Temple–Kato bounds from the top down for a well between two plateaus

(a) A particle on the line has H = −d²/dx² + V with V = 8 tanh⁴x + (1/4) tanh²x + (1/2) tanh x (ħ²/2m = 1). E₀ < E₁ < … are its levels. Starting from a crude lower bound on E₂, enclose E₁ and then E₀.
(b) As in (a), with V = 8 tanh⁴x + (1/4) tanh²x + 2 tanh x.

Bounds are rounded outwards (lower ones down, upper ones up), and energy variances are rounded up. Gaps and percentages come from the rounded numbers as printed.

(a) Put t = tanh x ∈ (−1, 1), so that t′ = 1 − t² and V = 8t⁴ + t²/4 + t/2, which tends to 31/4 on the left and 35/4 on the right.

Let E₂ mean the edge of the continuum if there is no third level. The Rosen–Morse potential V₀ = 12t² + t/2 has levels eₙ = 12 − (3 − n)² − (1/16)/(3 − n)² while 3 − n > 1/2, and a continuum from 23/2. Since
  V − V₀ + 13/3 = 8t⁴ − 47t²/4 + 13/3 = 8(t² − 47/64)² + 29/1536 ≥ 0
min–max gives E₂ ≥ 175/16 − 13/3 = 317/48 > 13/2.

Write η for a state's mean energy and σ² for its variance. For χ = tφ with φ = (sech x)^(3/2), (H − 5)χ = (8t⁵ − 17t³/2 + t²/2 + 3t/2)φ. Averaging over the normalized φ², (n + 3)⟨tⁿ⁺¹⟩ = n⟨tⁿ⁻¹⟩, so ⟨t²⟩ = 1/4, ⟨t³⟩ = 0, ⟨t⁴⟩ = 1/8, ⟨t⁵⟩ = 0, ⟨t⁶⟩ = 5/64, ⟨t⁷⟩ = 0, ⟨t⁸⟩ = 7/128 and ⟨t¹⁰⟩ = 21/512. Then
  ‖χ‖² = ⟨t²⟩ = 1/4
  (χ, (H − 5)χ) = ⟨8t⁶ − 17t⁴/2 + t³/2 + 3t²/2⟩ = 5/8 − 17/16 + 3/8 = −1/16
  ‖(H − 5)χ‖² = ⟨64t¹⁰ − 136t⁸ + 8t⁷ + 385t⁶/4 − 17t⁵/2 − 101t⁴/4 + 3t³/2 + 9t²/4⟩ = 21/8 − 119/16 + 1925/256 − 101/32 + 9/16 = 29/256
so η₁ = 5 + (−1/16)/(1/4) = 19/4 and σ₁² = (29/256)/(1/4) − (1/4)² = 25/64. As (H − E₁)(H − 13/2) ≥ 0, E₁ ≥ 19/4 − (25/64)/(13/2 − 19/4) = 507/112 > 4.526.

Now E₁ ≥ 9/2 serves in Temple's inequality for the lowest level. For ψ = φ = sech²x, (H − 2)ψ = (8t⁴ − 23t²/4 + t/2)φ. Averaging over the normalized φ², (n + 4)⟨tⁿ⁺¹⟩ = n⟨tⁿ⁻¹⟩, so ⟨t⟩ = 0, ⟨t²⟩ = 1/5, ⟨t³⟩ = 0, ⟨t⁴⟩ = 3/35, ⟨t⁵⟩ = 0, ⟨t⁶⟩ = 1/21 and ⟨t⁸⟩ = 1/33. Then
  (ψ, (H − 2)ψ) = ⟨8t⁴ − 23t²/4 + t/2⟩ = 24/35 − 23/20 = −13/28
  ‖(H − 2)ψ‖² = ⟨64t⁸ − 92t⁶ + 8t⁵ + 529t⁴/16 − 23t³/4 + t²/4⟩ = 64/33 − 92/21 + 1587/560 + 1/20 = 545/1232
so η = 2 − 13/28 = 43/28 and σ² = 545/1232 − (13/28)² = 489/2156. Thus E₀ ≥ 43/28 − (489/2156)/(9/2 − 43/28) = 5329/3652 > 1.459.

Since E₀ ≤ 43/28, also (H − 43/28)(H − E₁) ≥ 0, and χ gives Kato's E₁ ≤ 19/4 + (25/64)/(19/4 − 43/28) = 1403/288 < 4.872.

So 1.459 ≤ E₀ ≤ 1.536, a gap of 4.8% of the zero-point energy (1.59). Numerically (uncertified) E₀ ≈ 1.5077. On the same scale the lower bound misses it by 3.1%, and the upper by 1.8%. The interval 4.526 ≤ E₁ ≤ 4.872, around the numerical 4.7161, is 11% of the numerical spacing.

(b) Put t = tanh x ∈ (−1, 1), so that t′ = 1 − t² and V = 8t⁴ + t²/4 + 2t, which tends to 25/4 on the left and 41/4 on the right.

The Rosen–Morse potential V₀ = 336t²/25 + 48t/25 has levels eₙ = 336/25 − (16/5 − n)² − (576/625)/(16/5 − n)² while 16/5 − n > 2√6/5, and a continuum from 288/25. Since
  V − V₀ + 28/5 = 8t⁴ − 1319t²/100 + 2t/25 + 28/5 = 8(t² − 5/6)² + (43/300)(t + 12/43)² + 322/9675 ≥ 0
min–max gives E₂ ≥ 284/25 − 28/5 = 144/25 > 23/4.

For χ = (1/4 + t)φ with φ = e^(−x/2) (sech x)^(3/2), (H − 5)χ = (8t⁵ + 2t⁴ − 17t³/2 − 11t²/8 + 11t/8 + 1/16)φ. Averaging over the normalized φ², (n + 3)⟨tⁿ⁺¹⟩ = n⟨tⁿ⁻¹⟩ − ⟨tⁿ⟩, so ⟨t⟩ = −1/3, ⟨t²⟩ = 1/3, ⟨t³⟩ = −1/5, ⟨t⁴⟩ = 1/5, ⟨t⁵⟩ = −1/7, ⟨t⁶⟩ = 1/7, ⟨t⁷⟩ = −1/9, ⟨t⁸⟩ = 1/9, ⟨t⁹⟩ = −1/11 and ⟨t¹⁰⟩ = 1/11. Then
  ‖χ‖² = ⟨t² + t/2 + 1/16⟩ = 1/3 − 1/6 + 1/16 = 11/48
  (χ, (H − 5)χ) = ⟨8t⁶ + 4t⁵ − 8t⁴ − 7t³/2 + 33t²/32 + 13t/32 + 1/64⟩ = 8/7 − 4/7 − 8/5 + 7/10 + 11/32 − 13/96 + 1/64 = −703/6720
  ‖(H − 5)χ‖² = ⟨64t¹⁰ + 32t⁹ − 132t⁸ − 56t⁷ + 355t⁶/4 + 239t⁵/8 − 1359t⁴/64 − 155t³/32 + 55t²/32 + 11t/64 + 1/256⟩ = 64/11 − 32/11 − 44/3 + 56/9 + 355/28 − 239/56 − 1359/320 + 31/32 + 55/96 − 11/192 + 1/256 = 103577/887040
so η₁ = 5 + (−703/6720)/(11/48) = 6997/1540 and σ₁² = (103577/887040)/(11/48) − (703/1540)² < 0.302. As (H − E₁)(H − 23/4) ≥ 0, E₁ ≥ 6997/1540 − 0.302/(23/4 − 6997/1540) > 4.293.

Now E₁ ≥ 17/4 serves in Temple's inequality for the lowest level. For ψ = φ = e^(−x/2) sech²x, (H − 7/4)ψ = (8t⁴ − 23t²/4)φ. Averaging over the normalized φ², (n + 4)⟨tⁿ⁺¹⟩ = n⟨tⁿ⁻¹⟩ − ⟨tⁿ⟩, so ⟨t²⟩ = 1/4, ⟨t⁴⟩ = 1/8, ⟨t⁶⟩ = 5/64 and ⟨t⁸⟩ = 7/128. Then
  (ψ, (H − 7/4)ψ) = ⟨8t⁴ − 23t²/4⟩ = 1 − 23/16 = −7/16
  ‖(H − 7/4)ψ‖² = ⟨64t⁸ − 92t⁶ + 529t⁴/16⟩ = 7/2 − 115/16 + 529/128 = 57/128
so η = 7/4 − 7/16 = 21/16 and σ² = 57/128 − (7/16)² = 65/256. Thus E₀ ≥ 21/16 − (65/256)/(17/4 − 21/16) = 461/376 > 1.226.

Since E₀ ≤ 21/16, also (H − 21/16)(H − E₁) ≥ 0, and χ gives Kato's E₁ ≤ 6997/1540 + 0.302/(6997/1540 − 21/16) < 4.637.

So 1.226 ≤ E₀ ≤ 1.313, a gap of 4.7% of the zero-point energy (1.84). Numerically (uncertified) E₀ ≈ 1.2833. On the same scale the lower bound misses it by 3.1%, and the upper by 1.6%. The interval 4.293 ≤ E₁ ≤ 4.637, around the numerical 4.5199, is 11% of the numerical spacing.